Limits on short-range order in an alloy on the oblique lattice

The infinite oblique lattice consists of the integer points (x, y), with metric R² = 3x² + 2xy + 4y². A fraction θ of the sites hold solute atoms (n = 1), and the rest host atoms (n = 0). Each symmetry class of pairs has a mean P = ⟨nᵢnⱼ⟩ and a Warren–Cowley parameter α = (P − θ²)/(θ − θ²).

class | R² | example | pairs per site
1 | 3 | (0,0) to (1,0) | 1
2 | 4 | (0,0) to (0,1) | 1
3 | 5 | (1,0) to (0,1) | 1
4 | 9 | (0,0) to (1,1) | 1

Bound α₄ from both sides, over all arrangements with (θ, α₁, α₂, α₃) = (1/4, 0.35, −0.15, −0.15), (2/5, −0.2, 0.05, 0.15), (1/2, −1, 0, 0), (1/3, 0.8, 0.5, 0.3) or (2/5, −0.6, 0.4, −0.6).

An inequality that holds in every state of a small cluster can be averaged over all the cluster's symmetry images. That makes it a linear constraint on the moments (θ, P₁, P₂, P₃, P₄) in any configuration, periodic or not. Below, a, b, c, … are the values on a cluster's sites, in order, and brackets give the classes of their pairs. Coexisting domains of periodic structures attain any weighted mean of their moments.

For (1/4, 0.35, −0.15, −0.15), P = (1 + 3α)/16.
Trivially P₁ ≥ 0, so α₁ ≥ −1/3. Let I be solute atoms only where 2x + y ≡ 0 mod 4 (4-site cell), with moments (1/4, 0, 0, 0, 0). Pure I attains it.
On the pair a (0,0), b (1,0) [in class 1], L₁ = ⟨b(1−a)⟩ = θ − P₁ ≥ 0.
P₁ = θ − L₁ ≤ 1/4, so α₁ ≤ 1. Let II be the pure host, with moments (0, 0, 0, 0, 0). Let III be the pure solute, with moments (1, 1, 1, 1, 1). The mixture (3/4) II + (1/4) III attains it.

Now fix α₁ = 0.35, so that P₁ = 41/320.
Trivially P₂ ≥ 0, so α₂ ≥ −1/3. Let IV be solute atoms only where y ≡ 0 mod 2 (2-site cell), with moments (1/2, 1/2, 0, 0, 0). The mixture (41/160) II + (39/80) I + (41/160) IV attains it.
On (0,0), (0,1) [in class 2], L₂ = ⟨b(1−a)⟩ = θ − P₂ ≥ 0.
P₂ = θ − L₂ ≤ 1/4, so α₂ ≤ 1. Let V be solute atoms only where x ≡ 0 mod 2 (2-site cell), with moments (1/2, 0, 1/2, 0, 0). The mixture (201/320) II + (39/160) V + (41/320) III attains it.

Now fix α₂ = −0.15, so that P₁ = 41/320 and P₂ = 11/320.
Trivially P₃ ≥ 0, so α₃ ≥ −1/3. The mixture (13/40) II + (7/20) I + (11/160) V + (41/160) IV attains it.
On the triangle a (0,0), b (1,0), c (0,1) [ab in class 1; ac in 2; bc in 3], the integer N = a−b+c has ⟨N⟩ = θ and ⟨N²⟩ = 3θ − 2P₁ + 2P₂ − 2P₃, so N(N−1) ≥ 0 gives L₃ = θ − P₁ + P₂ − P₃ ≥ 0.
P₃ = θ − P₁ + P₂ − L₃ ≤ 5/32, so α₃ ≤ 1/2. Let VI be solute atoms only where x + y ≡ 0 mod 2 (2-site cell), with moments (1/2, 0, 0, 1/2, 1/2). The mixture (171/320) II + (39/160) VI + (3/16) IV + (11/320) III attains it.

Now fix α₃ = −0.15, so that P₁ = 41/320, P₂ = 11/320 and P₃ = 11/320.
Trivially P₄ ≥ 0, so α₄ ≥ −1/3. Let VII be solute atoms only where x + y ≡ 0, 1 mod 4 (4-site cell), with moments (1/2, 1/4, 1/4, 1/2, 0). The mixture (13/40) II + (7/20) I + (11/320) V + (11/160) VII + (71/320) IV attains it.
On (0,0), (1,0), (1,1) [ab in 1; bc in 2; ac in 4], (b+c−a)(b+c−a−1) ≥ 0 gives L₄ = θ − P₁ + P₂ − P₄ ≥ 0.
P₄ = θ − P₁ + P₂ − L₄ ≤ 5/32, so α₄ ≤ 1/2. Let VIII be solute atoms only where x − y ≡ 0 mod 3 (3-site cell), with moments (1/3, 0, 0, 0, 1/3). Let IX be solute atoms only where x − y ≡ 0, 1 mod 4 (4-site cell), with moments (1/2, 1/4, 1/4, 0, 1/2). The mixture (143/320) II + (51/320) VIII + (11/160) VI + (11/80) IX + (3/16) IV attains it. These bounds on α₄ span 63% of a lone pair's range, −1/3 to 1.

For (2/5, −0.2, 0.05, 0.15), P = (4 + 6α)/25, so P₁ = 14/125, P₂ = 43/250 and P₃ = 49/250.
Trivially P₄ ≥ 0, so α₄ ≥ −2/3. Let X be solute atoms only where x + y ≡ 0 mod 3 (3-site cell), with moments (1/3, 0, 0, 1/3, 0). The mixture (42/125) I + (12/125) X + (9/50) V + (41/125) VII + (3/50) IV attains it.
On the sites of L₄, (a+b−c)(a+b−c−1) ≥ 0 gives L₅ = θ + P₁ − P₂ − P₄ ≥ 0.
P₄ = θ + P₁ − P₂ − L₅ ≤ 17/50, so α₄ ≤ 3/4. The mixture (6/25) II + (39/125) VI + (3/25) V + (36/125) IX + (1/25) III attains it. These bounds on α₄ span 85% of a lone pair's range, −2/3 to 1.

For (1/2, −1, 0, 0), P = (1 + α)/4, so P₁ = 0, P₂ = 1/4 and P₃ = 1/4.
On the sites of L₄, (a+b+c−1)(a+b+c−2) ≥ 0 gives L₆ = 1 − 3θ + P₁ + P₂ + P₄ ≥ 0.
P₄ = 3θ + L₆ − 1 − P₁ − P₂ ≥ 1/4, so α₄ ≥ 0. The mixture (1/2) VI + (1/2) V attains it.
P₄ = θ + P₁ − P₂ − L₅ ≤ 1/4, so α₄ ≤ 0. The mixture (1/2) VI + (1/2) V attains it. That forces α₄ = 0.

For (1/3, 0.8, 0.5, 0.3), P = (1 + 2α)/9, so P₁ = 13/45, P₂ = 2/9 and P₃ = 8/45.
On the sites of L₄, (a−b+c)(a−b+c−1) ≥ 0 gives L₇ = θ − P₁ − P₂ + P₄ ≥ 0.
P₄ = P₁ + P₂ + L₇ − θ ≥ 8/45, so α₄ ≥ 3/10. The mixture (23/45) II + (4/45) V + (2/9) IV + (8/45) III attains it.
P₄ = θ − P₁ + P₂ − L₄ ≤ 4/15, so α₄ ≤ 7/10. The mixture (23/45) II + (8/45) IX + (2/15) IV + (8/45) III attains it. These bounds on α₄ span 27% of a lone pair's range, −1/2 to 1. They rule out α₄ = 0.

For (2/5, −0.6, 0.4, −0.6), P = (4 + 6α)/25, so P₁ = 2/125, P₂ = 32/125 and P₃ = 2/125.
On the parallelogram a (0,0), b (1,0), c (0,1), d (1,1) [ab, cd in 1; ac, bd in 2; bc in 3; ad in 4], N = a+b+c+d has ⟨N⟩ = 4θ and ⟨N²⟩ = 4θ + 4P₁ + 4P₂ + 2P₃ + 2P₄, so (N−1)(N−2) ≥ 0 gives L₈ = 1 − 4θ + 2P₁ + 2P₂ + P₃ + P₄ ≥ 0.
P₄ = 4θ + L₈ − 1 − 2P₁ − 2P₂ − P₃ ≥ 1/25, so α₄ ≥ −1/2. The mixture (44/125) I + (9/125) VIII + (4/125) VI + (64/125) V + (4/125) IV attains it.
P₄ = θ + P₁ − P₂ − L₅ ≤ 4/25, so α₄ ≤ 0. The mixture (11/125) II + (42/125) VIII + (4/125) VI + (12/25) V + (8/125) IX attains it. These bounds on α₄ span 30% of a lone pair's range, −2/3 to 1.

The searches whose results were kept took under 0.01 s, with candidate clusters and inequalities already listed.